The spatial extent of SiC from energy bounds alone

SiC has a bond of 1.64 Å, with z pointing from Si to C. Ĥ is the Coulomb Hamiltonian of 8 electrons (12 more are frozen) in 8 orbitals: 5σ² 6σ² 2π⁴ of Hartree–Fock (RHF) in cc-pVTZ, and the 4 virtual combinations closest to the STO-3G space. Its rounded integrals define a finite-basis problem, not the continuum one. Energies are in mEh, with totals counted from E(RHF) = −326.534 Eh. The Fock levels are 5σ −851 (66% on C), 6σ −462 (78% on Si), 2π −354 (67% on C), 7σ 8 (70% on C), 3π 201 (67% on Si) and 8σ 644 (58% on Si). Percentages are uncertified weights of orbitals on atoms and, below, of vectors in excitations i → a of the RHF determinant (only the largest are listed).

ψ is the lowest of 492 ¹A₁ states (in C₂v), and A is the spatial extent, Σr² over the 8 active electrons, about the centre of nuclear charge (in a₀²). Operators are projected on these states. Enclose ⟨A⟩ in ψ from the concavity of the lowest energy of Ĥ + λA, using a sharp floor under the second level and these trial states, found anew at each λ in fixed orbitals: configuration interaction truncated by excitation rank. Bounds are rounded outwards. Widths are taken from the printed bounds; other table entries, intermediate steps and diagnostics use unrounded values.

As exceptions, the worked example's bounds on ⟨A⟩, its δ, each λ* and ratios quoted in the text come from the printed numbers. The Ritz bound U is rounded up, and Temple's L down.

Shell by shell, RHF gives 2×5.297 (5σ) + 2×9.137 (6σ) + 4×7.967 (2π) ≈ 60.74. A's spectrum lies between A₋ = 39.9 and A₊ = 73.7. With ψ as a trial state, the lowest ¹A₁ level of Ĥ + λ(A − 60.7) obeys E₀(λ) ≤ E₀(0) + λ(⟨A⟩ − 60.7). So ⟨A⟩ is enclosed by a Ritz bound U ≥ E₀(0) and Temple's L = E − σ²/(β − E) ≤ E₀(±λ), where E and σ are a trial state's mean energy and spread. β is the second level (at λ = 0, 90% 2π² → 7σ²) rounded down, and is proved by an untimed Cholesky factorization after lifting the lowest state. λ is in mEh per a₀².

CISDTQ (333 functions) has U = −137.8. At λ = 20, L = −164.34 − 69.338²/(−37 + 164.34) ≈ −202.1, so ⟨A⟩ ≥ 60.7 + (−202.1 + 137.8)/20 ≈ 57.4. At λ = −20, L = −140.33 − 52.631²/(−45 + 140.33) ≈ −169.4, so ⟨A⟩ ≤ 60.7 + (−137.8 + 169.4)/20 ≈ 62.3.
λ | E | σ | β | L | ⟨A⟩
−50 | −208.6 | 52.7 | −84 | −231.0 | ≤ 62.6
−20 | −140.3 | 52.6 | −45 | −169.4 | ≤ 62.3
−10 | −135.1 | 54.2 | −36 | −164.8 | ≤ 63.4
−5 | −135.5 | 55.7 | −32 | −165.5 | ≤ 66.3
0 | −137.8 | 57.7 | −29 | −168.5 | –
5 | −141.9 | 60.2 | −28 | −173.8 | ≥ 53.5
10 | −147.8 | 63.0 | −27 | −180.7 | ≥ 56.4
20 | −164.3 | 69.3 | −37 | −202.1 | ≥ 57.4
50 | −248.2 | 88.2 | −129 | −313.5 | ≥ 57.1

Summed over excited states, the uncertified curvature −E₀″(0) is χ = 2×0.788²/188 (44% 6σ → 7σ) + 2×1.54²/322 (31% 6σ 2π → 7σ 3π) + 2×1.84²/568 (34% 6σ 2π → 7σ 3π) + 2×1.84²/626 (14% 6σ 2π² → 7σ 3π²) + … ≈ 0.0744. If the uncertainty δ = U − L(0) = 30.7 and χ stayed constant, ±λ would give a width of 2δ/λ + χλ, which is least, 4.3, at λ* = √(61.4/0.0744) ≈ 29. Of the actual 4.9, rounding aside, about 66% comes from the errors of L, 31% from curvature and the rest from the error of U.

For each trial space, trying round λ in a range set by λ*, the excitation gap and A's spread, and with the width in units of 0.717, the distance from RHF's 60.735 to the uncertified true 60.018:
trial | dimension | ms each | δ | λ* | best λ tried | lower | upper | width
RHF | 1 | <0.1 | no bound, as E > β | – | – | – | – | –
CISD | 51 | 0.3 | 360 | 98 | ±50 | 44 | 71 | 38
CISDT | 159 | 1 | 230 | 79 | ±50 | 53 | 64 | 15
CISDTQ | 333 | 4 | 31 | 29 | ±20 | 57.4 | 62.3 | 6.8
CISDTQ5 | 441 | 8 | 10 | 16 | ±20 | 58.7 | 61.2 | 3.5
CISDTQ56 | 485 | 11 | 0.38 | 3.2 | 5, −2 | 59.75 | 60.28 | 0.74

From CISDTQ to CISDTQ56, δ shrinks 82-fold and the width 9.2-fold. The RHF value, 60.735, is first excluded by CISDTQ56, and that proves that correlation in this space lowers ⟨A⟩ by 0.45 to 0.99 a₀². Of the uncertified shift, −0.717, changes of occupation (chiefly 5σ −0.027, 6σ −0.219, 2π −0.196, 7σ +0.225 and 3π +0.198) supply −0.444. The other −0.273 is off-diagonal, A_pq times the density matrix, with its largest terms from 5σ–7σ (2×3.14×(−0.0974) ≈ −0.61), 2π–3π (4×0.659×(−0.119) ≈ −0.31) and 6σ–7σ (2×0.651×0.240 ≈ 0.31).

Varying Si–C, with new orbitals but λ kept near its best value above, CISDTQ56 gives:
Si–C | RHF value | β − U | δ | λ | lower | upper
1.40 Å | 53.09 | 171 | 0.13 | ±2 | 52.43 | 52.66
1.64 Å | 60.74 | 110 | 0.38 | 5, −2 | 59.75 | 60.28
1.90 Å | 70.04 | 52 | 1.1 | ±5 | 68.5 | 69.6
2.20 Å | 81.93 | 22 | 2.1 | ±5 | 79.3 | 81.4
2.60 Å | 99.65 | 24 | 2.1 | ±2 | 95.5 | 98.8

So ⟨A⟩ rises at each step from 1.40 Å to 2.60 Å.